Weighted clusters for a compass–Heisenberg-type model on the Shastry–Sutherland lattice, K = (1, 1, 1), J = 0.1

Spins 1/2 with Pauli matrices σ = (X, Y, Z) sit on the infinite Shastry–Sutherland lattice (a square lattice with orthogonal diagonal dimers, equivalent to the tiling 3².4.3.4). Its 2D cell has four sites (A1 to A4), and A2(−1,0) is A2 shifted by (−1,0) cells. Each cell's ten bonds form three symmetry classes:
class 1, K₁ = 1: x-bonds A1–A2, A1–A2(−1,0), A3–A4, A3–A4(−1,0) (making chains)
class 2, K₂ = 1: y-bonds A1–A3, A2–A4; z-bonds A1–A3(0,1), A2–A4(0,1) (making chains)
class 3, K₃ = 1: y-bond A1–A4(−1,1); z-bond A2–A3 (making dimers)
H = Σ K σᵞᵢσᵞⱼ + J Σ σᵢ·σⱼ counts each bond once, with J = 0.1. Here γ is the bond's own axis. Bound the ground-state energy per site, e.

Bounds are rounded outwards (lower ones down, upper ones up). Unless stated otherwise, gaps and percentages come from the printed numbers.

Let k₁, k₂, k₃ be the means of ⟨σᵞσᵞ⟩ over each class and c₁, c₂, c₃ those of ⟨σ·σ⟩ over each class. Then e = k₁ + k₂ + 0.5 k₃ + 0.1 c₁ + 0.1 c₂ + 0.05 c₃. A symmetry that permutes the bonds' axes permutes X, Y and Z with them, by a rotation that includes time reversal if the permutation is odd. One bond is diagonal in Bell states, with levels −1.3, −0.9, 1.1, 1.1. Term by term, e ≥ −(5/2) × 1.3 = −3.2500.

Any state bounds e from above. These repeat a unit along the given cell vectors, perhaps with commuting or disjoint gates on top, so that interval arithmetic can evaluate them on the infinite lattice.
optimized unit | repeated by | e ≤
four unentangled spins | (1,0) (0,1) | −1.15 + 10⁻⁶
four spins with 10 commuting gates exp(−iθSᶻSᶻ), one a bond, in local axes | (1,0) (0,1) | −1.3561
one 16-site cluster | (2,0) (0,2) | −1.3099
one 16-site cluster joined by three 4-site gates | (2,0) (0,2) | −1.3690

For Anderson's cluster bound, spread one cell's total couplings, 4 for k₁, 4 for k₂, 2 for k₃, 0.4 for c₁, 0.4 for c₂ and 0.2 for c₃, over the matching terms in a cluster, to make an operator W. Averaged over its symmetry copies, ⟨W⟩ = 4e in the ground state, so e ≥ λ/4 for its lowest eigenvalue λ. The weights can be tuned, and other terms added with weights that cancel over equivalent places, since neither changes that average. These are five of 46 clusters tried with tuned weights, each the best trade-off of bound and simplicity in its size range, except IV, picked as a weaker contrast:
I, A1 with four of its five neighbours: A1, A4(−1,1), A3(0,1), A2, A3
II, A1 with its five neighbours and one further site: A1, A4(−1,1), A2(−1,0), A3(0,1), A2, A3, A4(−1,0)
III, A1 with its five neighbours and three further sites: A1, A4(−1,1), A2(−1,0), A3(0,1), A2, A3, A4(−1,0), A4, A1(0,−1)
IV, a class-3 bond with its six neighbours and two further sites: A1, A4(−1,1), A2(−1,0), A3(0,1), A2, A3(−1,1), A3, A2(−1,1), A1(−1,0), A4(0,1)
V, A1 with its five neighbours and five further sites: A1, A4(−1,1), A2(−1,0), A3(0,1), A2, A3, A4(0,1), A4(−1,0), A4, A1(0,−1), A1(1,0)

The table has certified lower bounds on e, with the number of free weights in brackets. The gap is from a row's best bound to the best trial state's energy, relative to that energy's magnitude, 1.3690.
cluster | sites | bonds by class | equal weights | tuned weights | added pair terms | added four-site terms | gap | seconds
I | 5 | 2+2+2 | −1.6732 | −1.6062 (6) | −1.5883 (12) | none free | 16% | 0.1
II | 7 | 4+4+2 | −1.5755 | −1.4824 (14) | −1.4705 (37) | not run | 7.4% | 0.5
III | 9 | 5+6+3 | −1.5608 | −1.4537 (22) | −1.4348 (74) | not run | 4.8% | 5
IV | 10 | 6+6+3 | −1.6440 | −1.4863 (10) | −1.4387 (32) | not run | 5.1% | 2
V | 11 | 7+7+4 | −1.5136 | −1.4304 (30) | −1.4094 (120) | not run | 3.0% | 37
On V, tuned weights close 58% of the gap from −1.5136 and added pair terms 15%. The 9 sites of III beat the 10 of IV by 0.0039.

Number the sites of IV from 1 to 10. Each row's terms share its weight evenly.
for | terms | equal weight | mean in a ground state of that W | tuned weight
k₁ | 1–3, 2–4 | 4/3 | −0.674 | 2.32
k₁ | 1–5, 2–6 | 4/3 | −0.462 | 1.71
k₁ | 3–9, 4–10 | 4/3 | −0.679 | −0.03
k₂ | 1–4, 2–3 | 4/3 | −0.429 | 2.78
k₂ | 1–7, 2–8 | 4/3 | −0.425 | 0.98
k₂ | 5–10, 6–9 | 4/3 | −0.690 | 0.24
k₃ | 1–2 | 2/3 | −0.342 | 1.52
k₃ | 5–7, 6–8 | 4/3 | −0.703 | 0.48
c₁ | 1–3, 2–4 | 2/15 | −1.065 | 0.04
c₁ | 1–5, 2–6 | 2/15 | −0.731 | 0.25
c₁ | 3–9, 4–10 | 2/15 | −1.206 | 0.11
c₂ | 1–4, 2–3 | 2/15 | −1.504 | 0.02
c₂ | 1–7, 2–8 | 2/15 | −0.073 | 0.39
c₂ | 5–10, 6–9 | 2/15 | −1.661 | −0.01
c₃ | 1–2 | 1/15 | 0.584 | 0.01
c₃ | 5–7, 6–8 | 2/15 | −1.034 | 0.19
Equal weights let k₂ be −0.690 on 5–10 but −0.425 on the equivalent 1–7. Tuning gives these two terms the weights 0.12 and 0.49, and both means become −0.423 in a mixture of the tuned W's lowest states. With these rounded weights, interval Cholesky factorization proves W ≥ −5.9453, so e ≥ −1.4864. The table's −1.4863 comes from a separate certificate, with the weights tuned to seven decimals.

That optimum still tells apart operators that the lattice makes equivalent. Added terms equalize the sets (a), (b) and (c) in turn, each the best of up to four tried, using four of the 22 further free weights.
set | added terms | mean just before its turn | weight
(a) | X₂X₁₀, X₁X₉ | 0.553 | −0.901
(a) | X₃X₅, X₄X₆ | 0.763 | 0.901
(b) | Y₃Y₁₀, Y₄Y₉ | 0.037 | −0.035
(b) | Z₈Z₁₀, Z₇Z₉ | 0.260 | 0.035
(c) | Y₁Y₃, Y₂Y₄ | −0.096 | 0.404
(c) | Z₁Z₅, Z₂Z₆ | −0.153 | −0.365
(c) | Z₄Z₁₀, Z₃Z₉ | −0.174 | −0.039
The 16 earlier weights are now 2.679, 1.924, −0.603, 2.615, 1.19, 0.195, 1.684, 0.316, −0.137, 0.412, 0.125, 0.078, 0.331, −0.009, 0, 0.2. With this rounding, W ≥ −5.8118, so e ≥ −1.4530, a gain of 0.0334. With unrounded weights, the three steps bring 86%, 4% and 10% of the gain. The table's −1.4387 comes from a separate certificate, with all 32 free weights tuned to seven decimals.

The best lower bound is the table's entry for V with added pair terms, whose certificate isn't printed. So −1.4094 ≤ e ≤ −1.3690, which is 0.2190 to 0.2594 below the unentangled state's −1.15. Diagonalizing 16 sites with periods (2,0) (0,2) gives an uncertified −1.3841.
uncertified mean | optimum of cluster V | best trial state | difference × coefficient in e
k₁ | −0.7037 | −0.8121 | −0.1084
k₂ | −0.3627 | −0.2667 | 0.0960
k₃ | −0.3130 | −0.2027 | 0.0552
c₁ | −0.9486 | −0.9442 | 0.0004
c₂ | −1.1499 | −1.3791 | −0.0229
c₃ | 0.4679 | 0.8691 | 0.0201
The last column adds up to 0.0404, which is cluster V's gap.

Retuning cluster V, without added terms, at other values of J gives these bounds, beside some of its uncertified means:
J | e ≥ | c₁ | c₂ | c₃
−0.5 | −1.2478 | 0.46 | 0.46 | −0.17
−0.3 | −1.1536 | −0.02 | 0.57 | −0.77
−0.1 | −1.1839 | −0.42 | 0.57 | −1.21
0.3 | −1.8485 | −1.14 | −1.38 | 0.64
0.5 | −2.2988 | −1.22 | −1.40 | 0.63
0.9 | −3.2416 | −1.30 | −1.40 | 0.60
Used as a trial state at another J, the original ground state has energy e + (c₁ + c₂ + 0.5 c₃)(J − 0.1), which can't be below that row's bound. Since e ≤ −1.3690, J = 0.5 gives c₁ + c₂ + 0.5 c₃ ≥ (−2.2988 + 1.3690)/0.4 ≥ −2.325 and J = −0.1 gives c₁ + c₂ + 0.5 c₃ ≤ (−1.1839 + 1.3690)/(−0.2) ≤ −0.925.